Bounds on ground-state correlations in the spinless t–V model on a chain with pentagons and six sites per cell at n = 1/2

Spinless fermions move on an infinite one-dimensional lattice with sites A, B, C, D, E and F in each cell. Each cell's bonds, with the far end's cell offset in brackets, are of three types:
  α: A–D, B–C
  β: A–F, B–E, C–E(1), D–F(1)
  γ: E–F, F–E(1)
Coordination numbers are 2 for A, B, C and D, and 4 for E and F.

  H = Σ_bonds [−t T_ij + V q_i q_j],

with T_ij = c†_i c_j + h.c. and q_i = n_i − ½. Here t = 1 and V = 0.5. There are n = 1/2 fermions per site, or 3 per cell, and e is the ground-state energy per site. What can be proved about ⟨q(A0) q(F0)⟩ and ⟨T(E0,F0)⟩ and about other local means, in any ground state averaged over the translations and point symmetries of H? Sites are named by position, so B1 is site B of cell 1.

Bounds and proved ranges are rounded outwards (lower ends down, upper ends up). Percentages and ratios come from the printed numbers.

The state's expectation values (moments) have the given density, and obey four more kinds of constraint. Minimizing and maximizing a mean over all symmetric moments that do so is a semidefinite program, whose dual certifies the range.

Positivity: ⟨O†O⟩ ≥ 0 for every O on one bond, and for all linear combinations of the following. Operators are taken from windows: those of radius 0 to 3, counted in bonds, around the sites E0 F0 hold 2, 8, 16 and 22 sites. The largest supplies c_i. That of radius 2 supplies n_i; c†_i c_j; c_i c_j; q_i c_j. Here a pair i, j is a bond. Adjoints are included. Positivity is also imposed for all O on the sites A0 B0 C0 E0 F0 E1. These involve 800 moments and give e ≥ −0.7691.

Energy: a ground state lies below every trial state. Uncorrelated sites, filled at random, have energy 0. A Hartree–Fock state with about equal densities on equivalent sites gives e ≤ −0.7523. Matrix-product states of bond dimension 16, 40 and 100 give e ≤ −0.7512, −0.7548 and −0.7555. So the moments' energy is held below −0.7555.

Stationarity: ⟨[H, O]⟩ = 0 for every number-conserving O. A search among O of low degree gave 19 independent equations with no new moments, raising the bound to −0.7687. An example follows.
O = c†_i c_j − h.c., with i = F1, j = A1, gives after merging equivalent terms
  −2⟨q(A1)⟩ + 2⟨q(E1)⟩ − ⟨T(A1,E1)⟩ + ⟨T(D1,F1)⟩ − ⟨T(A1,E2)⟩ − ⟨T(D0,A1)⟩ − 0.5⟨q(D1) T(A1,F1)⟩ + 0.5⟨q(E1) T(A1,F1)⟩ + 0.5⟨q(E2) T(A1,F1)⟩ + 0.5⟨q(D0) T(A1,F1)⟩ = 0.
From the best trial state's unrounded means these terms are about 0.0156, 0.0312, −0.1036, −0.0232, 0.0691, 0.0081, −0.0015, −0.0065, 0.0112 and −0.0003, with sum 0.0001.

Stability: the state is a ground state of H − μN for some chemical potential μ, so ⟨O†[H − μN, O]⟩ ≥ 0. This is imposed for linear combinations of one-site operators from the window of radius 2. Since μ is unknown, they have to conserve N. For Hermitian O it is the sum rule ⟨[O, [H, O]]⟩ ≥ 0:
  O = q(A0) gives ⟨T(A0,D0)⟩ + ⟨T(A0,F0)⟩ ≥ 0.

The table has the proved ranges as constraints are added, and then as some are weakened again.
constraints | ⟨q(A0) q(F0)⟩ | ⟨T(E0,F0)⟩ | seconds
single bonds and energy | −0.250 to 0.197 | −1.000 to 1.000 | <0.1
positivity and energy | −0.136 to −0.044 | 0.208 to 0.508 | 2
+ stationarity | −0.119 to −0.047 | 0.272 to 0.468 | 2
+ stability | −0.119 to −0.047 | 0.272 to 0.468 | 2
no energy ceiling | −0.250 to 0.250 | −0.049 to 0.654 | 2
no energy ceiling and no stability | −0.250 to 0.250 | −0.654 to 0.654 | 2
For ⟨q(A0) q(F0)⟩, stationarity narrows the range by 22%. With no ceiling it is 6.9 times as wide. For ⟨T(E0,F0)⟩, stationarity narrows the range by 35%. With no ceiling it is 3.6 times as wide, and there stability cuts 46% of the range.

With all constraints, the proved ranges are these, beside uncertified values.
mean | bonds apart | proved range | best trial state | mean field
⟨q(A0)⟩ | 0 | −0.018 to 0.005 | −0.008 | −0.008
⟨q(E0)⟩ | 0 | −0.009 to 0.036 | 0.016 | 0.016
⟨T(E0,F0)⟩ | 1 | 0.272 to 0.468 | 0.369 | 0.373
⟨T(A0,D0)⟩ | 1 | 0.616 to 0.812 | 0.710 | 0.714
⟨T(A0,F0)⟩ | 1 | 0.400 to 0.590 | 0.511 | 0.512
⟨T(C0,E0)⟩ | 2 | −0.054 to 0.008 | −0.023 | −0.023
⟨T(E0,E1)⟩ | 2 | −0.200 to −0.004 | −0.123 | −0.125
⟨T(C0,B1)⟩ | 2 | −0.081 to 0.119 | −0.008 | −0.009
⟨q(A0) q(F0)⟩ | 1 | −0.119 to −0.047 | −0.077 | −0.066
⟨q(E0) q(F0)⟩ | 1 | −0.101 to 0.000 | −0.043 | −0.034
⟨q(A0) q(D0)⟩ | 1 | −0.180 to −0.102 | −0.136 | −0.127
⟨q(E0) q(E1)⟩ | 2 | −0.081 to 0.074 | −0.003 | −0.004
⟨q(C0) q(E0)⟩ | 2 | −0.024 to 0.038 | 0.010 | −0.0003
⟨q(A0) q(E0)⟩ | 2 | −0.073 to 0.084 | 0.001 | −0.003
⟨q(B0) q(F0)⟩ | 2 | −0.039 to 0.041 | 0.001 | −0.001
⟨q(C0) q(B1)⟩ | 2 | −0.082 to 0.092 | 0.008 | 0.00005

The ranges prove, for instance, ⟨T(A0,D0)⟩ > ⟨T(E0,F0)⟩, ⟨T(A0,D0)⟩ > ⟨T(A0,F0)⟩ and ⟨q(E0) q(F0)⟩ > ⟨q(A0) q(D0)⟩. They exclude none of the mean-field values. The energy itself is known to 1.7% of the 0.7555 gained over the uncorrelated sites: −0.7687 ≤ e ≤ −0.7555.